Gap at charge neutrality of a Dirac cone in a hexagonal superlattice with plane group p3m1

In the infinite plane, H = σ·p + U + mσz with p = −i∇ and

U = −0.05 C₁ + 0.05 C₃
m = 0.5 + 0.1 C₂
C₁ = cos x + cos y + cos(x − y)
C₂ = sin x − sin y − sin(x − y)
C₃ = cos(2x − y) + cos(x − 2y) + cos(x + y)

The coordinates are the phases of the reciprocal basis vectors b₁ and b₂, the second anticlockwise of the first, and energies are in units of ħ|b₁| times the cone's velocity. Reciprocal vectors G = (h, j) have integer entries, and |G|² = h² + hj + j². Number the bands in order as …, −1, 1, …, continuing from the bare cones. Bound Δ = min E₁(k) − max E₋₁(k).

Bounds, including those on ‖W‖ and |k| below, are rounded outwards (lower ones down, upper ones up). Percentages and bounds on Δ come from the printed numbers.

Subdivision bounds the two entries of W = U + mσz: 0.33 ≤ 0.5 − 0.05 C₁ + 0.1 C₂ + 0.05 C₃ ≤ 0.99 and −0.67 ≤ −0.5 − 0.05 C₁ − 0.1 C₂ + 0.05 C₃ ≤ −0.01. So ‖W‖ ≤ 0.99.

H has no lowest level, so a truncated matrix A gives no bound by itself. In the window |E| < 0.81, and for |k| ≤ 0.578, an omitted wave keeps a margin d = |G| − 0.578 − 0.99 − 0.81. If every d is positive, the omitted block of H − E has an inverse between ±1/d, even while W is being switched on. So by the Schur complement, with N states kept, bands −1 and 1 lie between levels N/2 and N/2 + 1 of A − R and the same levels of A + R, where R = Σ W|p⟩⟨p|W/d over the omitted states. A bound counts only if it falls inside the window. Where a coarse search puts the edges:

states | least d | E₋₁ at Γ, in A | certified | E₁ at Γ, in A | certified
14 | (√3 − 0.578) − 1.8 ≈ −0.65 | −0.4800 | no bound | 0.4836 | no bound
38 | (√7 − 0.578) − 1.8 ≈ 0.27 | −0.47881 | [−0.47906, −0.47854] | 0.48255 | [0.48238, 0.48271]

In A, E₋₁ is too low with 14 states, and E₁ is too high with 14 states. The lattice's symmetries, with the spin turned to match and time reversed for each reflection, leave 1/6 of the zone, a triangle with corners Γ = (0, 0), K′ = (2/3, −1/3) and K = (1/3, 1/3).

k | bare cones | E₋₁ | E₁
Γ | 0, 0 | [−0.480, −0.478] | [0.482, 0.483]
(1/2, 0) | −0.50, 0.50 | [−0.631, −0.624] | [0.648, 0.653]
K | −0.58, 0.58 | [−0.650, −0.641] | [0.698, 0.705]
K′ | −0.58, 0.58 | [−0.668, −0.658] | [0.696, 0.703]

A is affine in k. On a triangle, the top Ritz value of A + R in the centre's states up to band −1 is convex, and so greatest at a corner. Six triangles give E₋₁ ≤ −0.474:

corners | top Ritz value there
Γ, (1/12, −1/24), (1/12, 1/12) | −0.474, −0.481, −0.490
(1/12, −1/24), (1/6, −1/12), (1/12, 1/12) | −0.481, −0.494, −0.490
(1/12, 1/12), (1/6, −1/12), (1/6, 1/6) | −0.495, −0.482, −0.536
(1/6, −1/12), (1/3, −1/6), (1/6, 1/6) | −0.489, −0.537, −0.522
(1/6, 1/6), (1/3, −1/6), K | −0.542, −0.499, −0.609
(1/3, −1/6), K′, K | −0.527, −0.624, −0.571

For E₁, add to A − R a large multiple of the projector on the centre's states up to band −1. By its rank, the least eigenvalue is still at most the level that bounds E₁. That is concave, and so least at a corner. Six triangles give E₁ ≥ 0.478:

corners | least eigenvalue there
Γ, (1/12, −1/24), (1/12, 1/12) | 0.478, 0.485, 0.494
(1/12, −1/24), (1/6, −1/12), (1/12, 1/12) | 0.485, 0.498, 0.494
(1/12, 1/12), (1/6, −1/12), (1/6, 1/6) | 0.500, 0.486, 0.543
(1/6, −1/12), (1/3, −1/6), (1/6, 1/6) | 0.494, 0.543, 0.529
(1/6, 1/6), (1/3, −1/6), K | 0.549, 0.504, 0.663
(1/3, −1/6), K′, K | 0.533, 0.659, 0.614

Conversely, E₋₁ ≥ −0.47906 at Γ and E₁ ≤ 0.48271 there too, so Δ ≤ 0.96177. The slack is the distance to that, as a share of its size. Now bisect the worst cell repeatedly, each half keeping its parent's bound if that is better.

triangles | max E₋₁ ≤ | min E₁ ≥ | Δ ≥ | slack | time
6 + 6 | −0.4745 | 0.4782 | 0.9527 | 0.94% | 70 ms
24 + 24 | −0.47854 | 0.48238 | 0.96092 | 0.088% | 0.3 s

So 0.96092 ≤ Δ ≤ 0.96177. Discarding the cells whose bounds rule them out puts the maximum within 0.073 of Γ and the minimum within 0.073 of Γ, up to symmetry.